Contact forces on a line: energy bounds for AAABBB with masses 1 : 1

Particles on a continuous line, at zero total momentum, have H = Σpᵢ²/2mᵢ − Σgᵢⱼ δ(xᵢ − xⱼ), with ħ = 1, masses m_A = 1 and m_B = 1, and couplings g_AA = 3, g_AB = 1 and g_BB = 1. Like particles are bosons. Bound the bottom E of the spectrum of AAABBB, and test its stability.

Bounds given as decimals are rounded outwards (lower ones down, upper ones up), and decimal values of ε down. Percentages come from the printed numbers.

Pairs. If the kinetic energy is shared out as Σaᵢⱼpᵢⱼ², with pᵢⱼ conjugate to xᵢ − xⱼ, each attractive pair contributes at least −g²/4a. With μ the reduced mass, the naive a = 1/(10μ) drops the pairs' overall motion, and Hall and Post's a = (mᵢ + mⱼ)/(2μΣm) does not. Their optimized version also mixes spectators' momenta into each pᵢⱼ (particles are numbered alphabetically). Percentages are gaps to the best upper bound, relative to its size.
The attractive pairs AA, AB and BB get a = (1/5, 1/5, 1/5) and E ≥ 3 × (−45/4) + 9 × (−5/4) + 3 × (−5/4) = −195/4 (158%), or a = (1/3, 1/3, 1/3) and E ≥ 3 × (−27/4) + 9 × (−3/4) + 3 × (−3/4) = −117/4 (55%). With p₁₂ = (p₁ − p₂)/2, p₁₄ = (p₁ − p₄)/2 + (5/24)(p₂ + p₃) + (1/8)(p₅ + p₆) and p₄₅ = (p₄ − p₅)/2, the shares can be a = (0.5833, 0.2448, 0.2840), rounded down, and E ≥ −23.41 (24%).

Orderings. Cut space into the orderings of the particles, and split each contact's g into shares y and y′ for the two orderings that meet there. In one ordering, give the particles numbers u that step up by y from left to right. Completing the squares |∂ᵢΨ + 2mᵢuᵢΨ|², with Σmu shifted to 0, absorbs those shares and leaves the energy ε = −2[Σmu² − (Σmu)²/Σm], so E ≥ min ε. One choice is y = g/2. Another is Barta's, 2mᵢuᵢ = −∂ᵢ ln ψ for ψ = exp(−Σκᵢⱼ|xᵢ − xⱼ|) with κ = μg, and then ε is ψ's local energy. Mirror images are counted together.
Here κ = 3/2 (AA), 1/2 (AB) and 1/2 (BB).
ordering | ε for y = g/2 | 2mu from ψ | its ε
AAABBB | −115/4 | −9/2, −3/2, 3/2, 1/2, 3/2, 5/2 | −67/4
AABABB | −185/12 | −9/2, −3/2, −1/2, 5/2, 3/2, 5/2 | −75/4
AABBAB | −185/12 | −9/2, −3/2, −1/2, 1/2, 7/2, 5/2 | −83/4
AABBBA | −185/12 | −9/2, −3/2, −1/2, 1/2, 3/2, 9/2 | −91/4
ABAABB | −83/4 | −9/2, −3/2, −1/2, 5/2, 3/2, 5/2 | −75/4
ABABAB | −35/4 | −9/2, −3/2, −1/2, 1/2, 7/2, 5/2 | −83/4
ABABBA | −35/4 | −9/2, −3/2, −1/2, 1/2, 3/2, 9/2 | −91/4
ABBAAB | −233/12 | −9/2, −3/2, −1/2, 1/2, 7/2, 5/2 | −83/4
BAAABB | −425/12 | −5/2, −7/2, −1/2, 5/2, 3/2, 5/2 | −67/4
BAABAB | −233/12 | −5/2, −7/2, −1/2, 1/2, 7/2, 5/2 | −75/4
Halving is limited by BAAABB, where u = (0, 1/2, 2, 7/2, 4, 9/2) and E ≥ −2[211/4 − (29/2)²/6] = −425/12 (87%). Barta's choice is limited by AABBBA, and gives E ≥ −91/4 (20%).

Best shares. Maximizing min ε, with y + y′ ≥ g at each contact, is a convex problem, whose solution is rounded here. The last column compares its multipliers with the orderings' probabilities in the best one-term trial state, each rounded so that they add up to 1.
ordering | y | ε | probability
AAABBB | 1.5, 1.5, −0.273, 0.5, 0.5 | −18.95 | 0.133 / 0.144
AABABB | 1.5, 0.552, 1.273, −0.198, 0.5 | −18.97 | 0.106 / 0.107
AABBAB | 1.5, 0.49, 0.5, 1.198, −0.146 | −18.95 | 0.083 / 0.078
AABBBA | 1.5, 0.428, 0.5, 0.5, 1.146 | −18.96 | 0.057 / 0.048
ABAABB | 1.366, 0.448, 1.5, −0.263, 0.5 | −18.95 | 0.107 / 0.108
ABABAB | 1.313, 0.51, 0.573, 1.263, −0.197 | −18.96 | 0.083 / 0.080
ABABBA | 1.258, 0.572, 0.5, 0.5, 1.197 | −18.95 | 0.057 / 0.049
ABBAAB | 1.252, 0.5, 0.427, 1.5, −0.258 | −18.96 | 0.084 / 0.079
BAAABB | −0.366, 1.5, 1.5, −0.326, 0.5 | −18.96 | 0.165 / 0.177
BAABAB | −0.313, 1.5, 0.5, 1.326, −0.252 | −18.96 | 0.125 / 0.130
So E ≥ −18.97, and with six decimals in y, E ≥ −18.953 (0.26%, 0.1 s).

Upper bounds. The state exp(−Σ c × gap between neighbours) is continuous if each rate c depends only on the two groups that the gap separates, and an ordering then has weight Π1/c, as does its mirror image.
Barta's ψ has c = 9/2 (A|AABBB), 5/2 (B|AAABB), 6 (AA|ABBB), 6 (AB|AABB), 4 (BB|AAAB), 9/2 (AAA|BBB) and 13/2 (AAB|ABB), and the weighted mean of its ε gives E ≤ −18.80. Rates (4.4, 2.7, 6.1, 6, 4.4, 4.9, 6.6) give −18.879, and a sum of six such terms gives −18.903 (3.6 s).

Result. The same method bounds the fragments, whose energies are the break-up thresholds. For the whole cluster, −18.953 ≤ E ≤ −18.903. The thresholds obey E(AAABB) ≥ −14.402, E(AAAB) + E(BB) ≥ −11.410, E(BBB) + E(AAA) ≥ −10.000 and E(AABBB) ≥ −7.756, and the rest are no lower than the last, so AAABBB is stable by at least 4.5.